Choosing moments to bound the energy of an octagonal bipyramid in the Hubbard model

The 10 sites have one orbital each, and the 24 bonds are 1–2–…–9, 1–8, 1–9, 1–10, 2–9, 2–10, 3–9, 3–10, 4–9, 4–10, 5–9, 5–10, 6–9, 6–10, 7–9, 7–10 and 8–10. The Hamiltonian is H = −t Σ hᵢⱼ + Σ εᵢnᵢ + U Σ nᵢ↑nᵢ↓, where hᵢⱼ = Σσ (c†ᵢσ cⱼσ + h.c.) hops along a bond. Here t = −1 and U = 4, so energies are in units of |t|. The site energy εᵢ is −1 on sites 1, 2, 3, 4, 5, 6, 7 and 8, and 0 elsewhere.

E₀ is the lowest energy of this finite lattice model with eight electrons. Which of eight families of constraints raise a lower bound on it most cheaply?

Bounds are rounded outwards (lower ones down, upper ones up), and in the table of candidates, shares between 1.5% and 2% are rounded down. Unless stated otherwise, gaps and percentages come from the printed numbers.

The one-electron levels are −3.531, −3, −2.414 (twice), −1 (twice), 0, 0.414 (twice) and 4.531, so eight free electrons close a shell below a gap of 1.414, at a total of −22.72. With the interaction, the best determinant found, which breaks spin symmetry with |n↑ − n↓| up to 0.43, gives E₀ ≤ −16.2324, and a Lanczos vector of spin 0 over 44,100 determinants gives E₀ ≤ −17.8990. Their difference, 1.6666, serves as the correlation energy.

A ground state makes the matrix ⟨A†B⟩ positive semidefinite for A, B in any list of operators, and has ⟨A†(Σnᵢ − 8)⟩ = 0, so the least ⟨H⟩ under these conditions is a lower bound. The first list has 1, cᵢσ, nᵢ, nᵢ↑nᵢ↓, cᵢ↑cᵢ↓, the spins Sᵢ and their adjoints. Averaging over spin rotations and the 32 permutations of the sites that preserve H leaves 41 unknown moments, and the bound is −22.7192, which up to rounding is no better than dropping the interaction. No state has the optimal moments found. They make site 1 empty, single and double with probabilities p₀ = 0.141, p₁ = 0.859 and p₂ = 0.000, for which Cauchy–Schwarz limits √(⟨h₁₂⟩² + ⟨h₁₈⟩² + ⟨h₁₉⟩² + ⟨h₁,₁₀⟩²) to √(8p₁)(√p₀ + √p₂) = 0.98, yet they have √(0.988² + 0.988² + 0.496² + 0.496²) = 1.56.

At site 1 the equations of motion are
  [c₁↑, H] = −c₁↑ + c₂↑ + c₈↑ + c₉↑ + c₁₀↑ + 4n₁↓c₁↑,
  [n₁↓c₁↑, H] = 3n₁↓c₁↑ + (n₁↓c₂↑ − S⁻₁c₂↓ + c†₂↓c₁↑c₁↓) + (n₁↓c₈↑ − S⁻₁c₈↓ + c†₈↓c₁↑c₁↓) + (n₁↓c₉↑ − S⁻₁c₉↓ + c†₉↓c₁↑c₁↓) + (n₁↓c₁₀↑ − S⁻₁c₁₀↓ + c†₁₀↓c₁↑c₁↓).
They suggest some of these eight candidates, each taken together with adjoints, spin-rotated images and i ↔ j:
- Hubbard operators: nᵢ↓cᵢ↑ on the 10 sites
- bond hops: c†ᵢσ cⱼσ′ on the 24 bonds
- spin-dressed electrons: Sᶻᵢcⱼ↑ + S⁻ᵢcⱼ↓ on the 24 bonds
- pair-dressed holes: c†ⱼ↓cᵢ↑cᵢ↓ on the 24 bonds
- assisted hops: Σσ (nᵢ,−σ − ½)c†ᵢσ cⱼσ on the 24 bonds
- spin-dressed Hubbard operators: Sᶻᵢ(nⱼ↓ − ½)cⱼ↑ + S⁻ᵢ(nⱼ↑ − ½)cⱼ↓ on the 24 bonds
- distant spin dressings: Sᶻᵢcₖ↑ + S⁻ᵢcₖ↓ on the 21 pairs i, k two bonds apart
- three-site density matrices: ρ ⪰ 0 on the 72 connected triples

Each round tries every candidate left. The table gives the share of the remaining gap that it closes, and in brackets the moments that it adds. Of those that close at least 2% and a third of the round's largest share, the best per added moment is kept. A row ends when its family is kept. We stop after six rounds. Figures for sets whose bounds aren't printed use unrounded values.

candidate | round 1 | round 2 | round 3 | round 4 | round 5 | round 6
Hubbard operators | 76% (13)
bond hops | 60% (82) | 0.1% (79) | 5% (65) | 0.2% (56) | 9% (56)
spin-dressed electrons | 0% (75) | 52% (84)
pair-dressed holes | 24% (72) | 1% (86) | 7% (123) | 5% (158) | 7% (215) | 6% (201)
assisted hops | 18% (156) | 0.1% (147) | 0.4% (144) | 0% (144) | 6% (131) | 9% (167)
spin-dressed Hubbard operators | 0% (85) | 9% (84) | 16% (124) | 17% (191)
distant spin dressings | 0% (83) | 40% (88) | 49% (139)
three-site density matrices | 47% (265) | 25% (252) | 12% (208) | 1.6% (198) | 16% (154) | 9% (135)

round | added | moments | largest block | seconds for the kept set | E₀ ≥ | gap/correlation energy
1 | Hubbard operators | 54 | 6 | 0.04 | −19.0512 | 69%
2 | spin-dressed electrons | 138 | 14 | 0.1 | −18.4463 | 33%
3 | distant spin dressings | 277 | 25 | 0.3 | −18.1774 | 17%
4 | spin-dressed Hubbard operators | 468 | 33 | 0.8 | −18.1293 | 14%
5 | bond hops | 524 | 33 | 0.8 | −18.1078 | 13%
6 | three-site density matrices | 659 | 33 | 1.0 | −18.0899 | 11%

The spin-dressed electrons work together with the Hubbard operators: they raise the bound by under 0.001 in round 1, but by 0.6049 in round 2. Once the Hubbard operators are in, the gain from bond hops falls from 2.881 to under 0.001. Leaving one family out of the final set multiplies its gap by 4.6 (Hubbard operators), 2.8 (spin-dressed electrons), 1.96 (distant spin dressings), 1.43 (spin-dressed Hubbard operators), 1.01 (bond hops) and 1.09 (three-site density matrices).

Here are some uncertified moments of the optima found, beside the symmetry-averaged trial state's. Spin correlations are left out where the energy needn't fix them yet.

moment | round 1 | round 2 | round 6 | trial state
⟨n₁⟩ | 0.848 | 0.853 | 0.852 | 0.851
⟨n₉⟩ | 0.607 | 0.587 | 0.592 | 0.597
⟨n₁↑n₁↓⟩ | 0.048 | 0.073 | 0.082 | 0.092
⟨n₉↑n₉↓⟩ | 0.040 | 0.036 | 0.041 | 0.042
⟨h₁₂⟩ | −0.817 | −0.849 | −0.858 | −0.881
⟨h₁₉⟩ | −0.474 | −0.466 | −0.461 | −0.458
⟨S₁·S₂⟩ | – | −0.162 | −0.140 | −0.135
⟨S₁·S₉⟩ | – | −0.031 | −0.024 | −0.023

The mean occupations per one-electron orbital, each rounded on its own, are:

level | round 1 | round 2 | round 6 | trial state
−3.531 | 1.926 | 1.904 | 1.891 | 1.892
−3.000 | 1.815 | 1.920 | 1.841 | 1.848
−2.414 | 1.622 | 1.711 | 1.777 | 1.838
−1.000 | 0.435 | 0.239 | 0.218 | 0.149
0.000 | 0.079 | 0.056 | 0.049 | 0.051
0.414 | 0.033 | 0.101 | 0.105 | 0.104
4.531 | 0.001 | 0.017 | 0.018 | 0.027

With the multipliers checked in interval arithmetic, the families kept give −18.0899 ≤ E₀ ≤ −17.8990. For other values of U, here is the bracket with the first list and Hubbard operators, and the share of it that one more family closes.

U | −8 | −2 | 1 | 2 | 8 | 16
E₀ ≤ | −44.176 | −26.509 | −21.200 | −19.903 | −15.715 | −14.577
E₀ ≥ | −45.690 | −26.920 | −21.317 | −20.312 | −17.864 | −17.066
bond hops | 0% | 0% | <0.1% | 0% | 0% | 0%
spin-dressed electrons | 12% | 30% | 50% | 52% | 54% | 58%
pair-dressed holes | 13% | 10% | 4% | 3% | 1% | 1%
assisted hops | 0% | 0% | 0% | 0% | 15% | 37%
spin-dressed Hubbard operators | 6% | 8% | 4% | 4% | 16% | 31%
distant spin dressings | 4% | 22% | 46% | 46% | 33% | 32%
three-site density matrices | 12% | 4% | 5% | 16% | 32% | 45%